The hyperfine ground state of a manganese ion with 31 nuclei

A spin 3/2, S₁, has H = Σ A S₁·I (model values, MHz) with 2 × ¹⁴N (I = 1, A = 30), 2 × ³⁵Cl (I = 3/2, A = 20), 2 × ³⁵Cl (I = 3/2, A = 15), 12 × ¹H (I = 1/2, A = 12), 12 × ¹H (I = 1/2, A = 3) and 1 × ⁵⁵Mn (I = 5/2, A = −40). Bound the lowest energy E₀.

Bounds are rounded outwards (lower ones down, upper ones up), term by term in the sums for δ. Errors come from the printed bounds.

E₀ is at least the sum of the minima of H's parts, and for spins a ≤ b a dot product lies between −a(b+1) and ab. Nucleus by nucleus, E₀ ≥ −2×30×1×(3/2 + 1) − 2×20×(3/2)×(3/2 + 1) − 2×15×(3/2)×(3/2 + 1) − 12×12×(1/2)×(3/2 + 1) − 12×3×(1/2)×(3/2 + 1) − 40×(3/2)×(5/2) = −787.5.

Call the groups' total spins S₂ to S₇. A star of bonds has no sign problem, so by Perron–Frobenius the ground state has each at its largest size, K = 2×1 = 2 for S₂, 2×3/2 = 3 for S₃, 2×3/2 = 3 for S₄, 12×1/2 = 6 for S₅, 12×1/2 = 6 for S₆ and 5/2 for S₇. Lieb–Mattis gives its total spin, S = |2 + 3 + 3 + 6 + 6 − 5/2 − 3/2| = 16. The collinear state gives E₀ ≤ −(3/2)×(30×2 + 20×3 + 15×3 + 12×6 + 3×6 + 40×5/2) = −532.5, and group by group E₀ ≥ −30×(3/2)×(2 + 1) − 20×(3/2)×(3 + 1) − 15×(3/2)×(3 + 1) − 12×(3/2)×(6 + 1) − 3×(3/2)×(6 + 1) − 40×(3/2)×(5/2) = −652.5.

Slice the couplings into nested layers, each with one coupling to a sum of spins S(…):
  10 S₁·S₂ ≥ −10×(3/2)×(2 + 1) = −45
  5 S₁·S(2,3) ≥ −5×(3/2)×(5 + 1) = −45
  3 S₁·S(2,3,4) ≥ −3×(3/2)×(8 + 1) = −40.5
  9 S₁·S(2,3,4,5) ≥ −9×(3/2)×(14 + 1) = −202.5
  3 S₁·S(2…6) ≥ −3×(3/2)×(20 + 1) = −94.5
  −40 S₁·S₇ ≥ −40×(3/2)×(5/2) = −150
So E₀ ≥ −577.5.

The negative couplings give at least −150, and the positive ones can be treated better. Split S₁ into 3 spins 1/2, and minimize each alone. For spin 1/2 and A > 0 the ground state has every group up and the central spin down, mixed with single flip-flops. Its energy is −ΣAK/2 − δ, where the secular equation reads δ = Σ A²K/(2ΣAK + 2δ − A). Here 2ΣAK = 510 and A²K = 30²×2 = 1800, 20²×3 = 1200, 15²×3 = 675, 12²×6 = 864, 3²×6 = 54. The right side falls with δ, so upper and lower bounds alternate, starting from half the largest A:
  δ ≤ 15 gives δ ≥ 1800/510 + 1200/520 + 675/525 + 864/528 + 54/537 ≥ 3.529 + 2.307 + 1.285 + 1.636 + 0.1 = 8.857
  δ ≥ 8.857 gives δ ≤ 1800/497.714 + 1200/507.714 + 675/512.714 + 864/515.714 + 54/524.714 ≤ 3.617 + 2.364 + 1.317 + 1.676 + 0.103 = 9.077
  δ ≤ 9.077 gives δ ≥ 1800/498.154 + 1200/508.154 + 675/513.154 + 864/516.154 + 54/525.154 ≥ 3.6133 + 2.3614 + 1.3153 + 1.6739 + 0.1028 = 9.0667
  δ ≥ 9.0667 gives δ ≤ 1800/498.1334 + 1200/508.1334 + 675/513.1334 + 864/516.1334 + 54/525.1334 ≤ 3.6135 + 2.3616 + 1.3155 + 1.674 + 0.1029 = 9.0675
So E₀ ≥ −150 − 3×(510/4 + 9.0675) = −559.7025.

From above, couple spins of sizes a and b to c (a ⊗ b → c), step by step. In a coupled state Sᵢ acts as gᵢS(X) (projection theorem), with g = 1 at first. Joining X to Y adds the energy G times the product S(X)·S(Y), where G = Σ A gᵢgⱼ over the bonds between them:
  Align S(1,7) to 4: g = 3/8 for spin 3/2 and 5/8 for spin 5/2, inner bonds −40×3.75 = −150.
  Align S(2,3,4,5) to 14: g = 1/7 for spin 2, 3/14 for spin 3 and 3/7 for spin 6.
  S(1,7) with S(2,3,4,5), 4 ⊗ 14 → 10: product (110 − 20 − 210)/2 = −60, G = 30×(1/7)×(3/8) + 20×(3/14)×(3/8) + 15×(3/14)×(3/8) + 12×(3/8)×(3/7) = 711/112, energy −10665/28; g scales by (20 − 60)/110 = −4/11 and 15/11.
  S(1…5,7) with S₆, 10 ⊗ 6 → 16: product (272 − 110 − 42)/2 = 60, G = 3×(−3/22) = −9/22, energy −270/11.
So E₀ ≤ −150 − 10665/28 − 270/11 < −555.43, with S = 16.

Diagonalizing 2667 states certifies −558.64 ≤ E₀ ≤ −558.63 MHz. Measured from the upper end, and relative to the 26.13 that it gains below the collinear state, the errors are 876% for nuclei, 359% for groups, 72% for layers, 4.1% for δ and 12% for the coupled state. At total Sᶻ = 16, ⟨Sᶻ⟩ ≈ −1.378 for S₁, 1.916 for S₂, 2.921 for S₃, 2.945 for S₄, 5.919 for S₅, 5.992 for S₆ and −2.315 for S₇.